²¹²Pb in the g9/2–i11/2–j15/2 shell model with a Gaussian force

²¹²Pb is modelled as four neutrons outside an inert ²⁰⁸Pb core, in the finite basis of the orbits 1g9/2, 0i11/2 and 0j15/2 at ε = 0, 0.8 and 1.4 MeV. They interact only through the force v exp(−r₁₂²/b²), for oscillator orbitals of length b, with v = −24 MeV in spin singlets and −6 MeV in triplets. Bound the ground-state energy E, the lowest of 3,855 levels.

Bounds are rounded outwards (lower ones down, upper ones up). Gaps come from the printed numbers, and each set of other percentages is rounded to sum to 100%, counting any unlisted rest.

Diagonal elements of the interaction V, in MeV:
g9/2–g9/2, J = 0, 2, 4, 6, 8: −0.98, −0.51, −0.29, −0.20, −0.17
g9/2–i11/2, J = 1…10: −0.30, −0.24, −0.18, −0.16, −0.13, −0.16, −0.12, −0.21, −0.15, −0.58
g9/2–j15/2, J = 3…12: −0.72, −0.35, −0.32, −0.18, −0.22, −0.11, −0.18, −0.08, −0.17, −0.13
i11/2–i11/2, J = 0, 2, 4, 6, 8, 10: −1.11, −0.68, −0.37, −0.24, −0.18, −0.15
i11/2–j15/2, J = 2…13: −0.37, −0.29, −0.19, −0.21, −0.13, −0.20, −0.10, −0.22, −0.10, −0.32, −0.10, −0.96
j15/2–j15/2, J = 0, 2, 4, 6, 8, 10, 12, 14: −1.14, −0.76, −0.44, −0.29, −0.21, −0.17, −0.15, −0.16
Between J = 0 pairs in g9/2, i11/2, j15/2, V ≈ [−0.98, −0.25, −0.38; −0.25, −1.11, −0.69; −0.38, −0.69, −1.14].

Average over all determinants of (g9/2)⁴. Pair counts times means of the unrounded V are 6·(−0.258) for g9/2–g9/2. With Σε = 0, this centroid gives E ≤ −1.54.

H is the sum over 6 pairs of V + (ε₁ + ε₂)/3, whose lowest eigenvalues are at least −1.479 (J = 0⁺), −0.660 (J = 2⁺), −0.626 (J = 0⁺) and −0.333 (J = 10⁺). So E ≥ 6·(−1.479) ≥ −8.88. By Yang's bound one pair state holds at most 4·36/(2·38) = 36/19 pairs, so filling the multiplets gives E ≥ (36/19)·(−1.479) + (78/19)·(−0.660) ≥ −5.52.

Minimizing ⟨H⟩ over two-body density matrices that obey necessary conditions gives a lower bound. Coupled to good angular momentum, the matrix has 91 entries. D, Q and G require ⟨O†O⟩ ≥ 0 for O = aa, a†a† and a†a, and T1 and T2 require ⟨O†O + OO†⟩ ≥ 0 for a†a†a† and a†a†a, in blocks labelled by the rank and parity of O. Where a row's optimum clearly violates a block not yet imposed, one is named.
conditions | blocks, largest size | E ≥ | gap | violated eigenvalue | time
D | 25, 4 | −8.873 | 440% | G(1⁺): −0.35 | 20 ms
DQ | 50, 4 | −8.873 | 440% | G(1⁺): −0.35 | 50 ms
DG | 53, 5 | −2.972 | 5.5% | T2(3/2⁺): −0.057 | 70 ms
DQG | 78, 5 | −2.972 | 5.5% | T2(3/2⁺): −0.057 | 90 ms
+T1 | 117, 24 | −2.972 | 5.5% | T2(3/2⁺): −0.057 | 0.4 s
+T2 | 160, 73 | −2.908 | 0.81% | – | 5 s
From above, Hartree–Fock (0.1 s) gives −2.010, seniority 0 (6 states, 4 ms) gives −2.888 and diagonalization in the better parity sector (1,941 states, 40 ms) gives −2.897. So −2.908 ≤ E ≤ −2.897 MeV, with the lower bound from the +T2 row, whose own certificate isn't printed. Gaps to that upper bound are shares of 1.357 MeV, the trial state's gain below the centroid.

In the trial state, the DQG certificate's squares make up its gap of 0.075 MeV (D 75%, G 25%). Of its 28 G blocks, these matter most. Listed, from unrounded values, are the lowest eigenvalue at the DQ optimum, the MeV lost if the block is dropped, its squares' value in the trial state, and the main transitions in its leading square.
block | eigenvalue | loss | value | transitions
(1⁺) | −0.35 | 0.19 | 0.001 | 71% j15/2→j15/2, 13% g9/2→g9/2, 12% i11/2→i11/2
(3⁻) | −0.20 | 0.034 | 0.01 | 73% j15/2→g9/2, 18% j15/2→i11/2, 6% i11/2→j15/2
(2⁻) | −0.16 | 0.023 | 0.004 | 79% j15/2→i11/2, 21% i11/2→j15/2
(3⁺) | −0.35 | 0.015 | 0.002 | 65% j15/2→j15/2, 22% g9/2→g9/2, 11% i11/2→i11/2
(5⁺) | −0.35 | 0.011 | <0.001 | 80% j15/2→j15/2, 18% g9/2→g9/2

The orbits' occupations (uncertified), and the number of pairs in the fullest J = 0 state, with I the total spin:
optimum | g9/2 | i11/2 | j15/2 | pairs | ⟨I²⟩
DQ | 1.74 | 1.26 | 1.00 | 6.00 | −303.8
DQG | 3.35 | 0.44 | 0.21 | 1.66 | 0.0
+T1 | 3.35 | 0.44 | 0.21 | 1.66 | 0.0
+T2 | 3.52 | 0.32 | 0.16 | 1.66 | 0.1
Hartree–Fock | 4.00 | <0.001 | 0 | 0.40 | 16.0
seniority 0 | 3.60 | 0.26 | 0.14 | 1.67 | 0
diagonalization | 3.57 | 0.29 | 0.15 | 1.67 | 0

The lowest level of each of these spins, with the same H, has these two lower bounds and upper bound:
I | DQG | +T2 | E ≤
0 | −2.98 | −2.91 | −2.89
2 | −2.96 | −2.90 | −2.30
4 | −2.93 | −2.85 | −2.04
6 | −2.86 | −2.77 | −1.96
8 | −2.76 | −2.65 | −1.92
10 | −2.61 | −2.47 | −1.64
These figures can't order I = 2 against I = 0. Above the I = 0 level, I = 4 lies at 0.04 to 0.87, I = 6 lies at 0.12 to 0.95 and I = 8 lies at 0.24 to 0.99 MeV, and I = 10 lies above it too.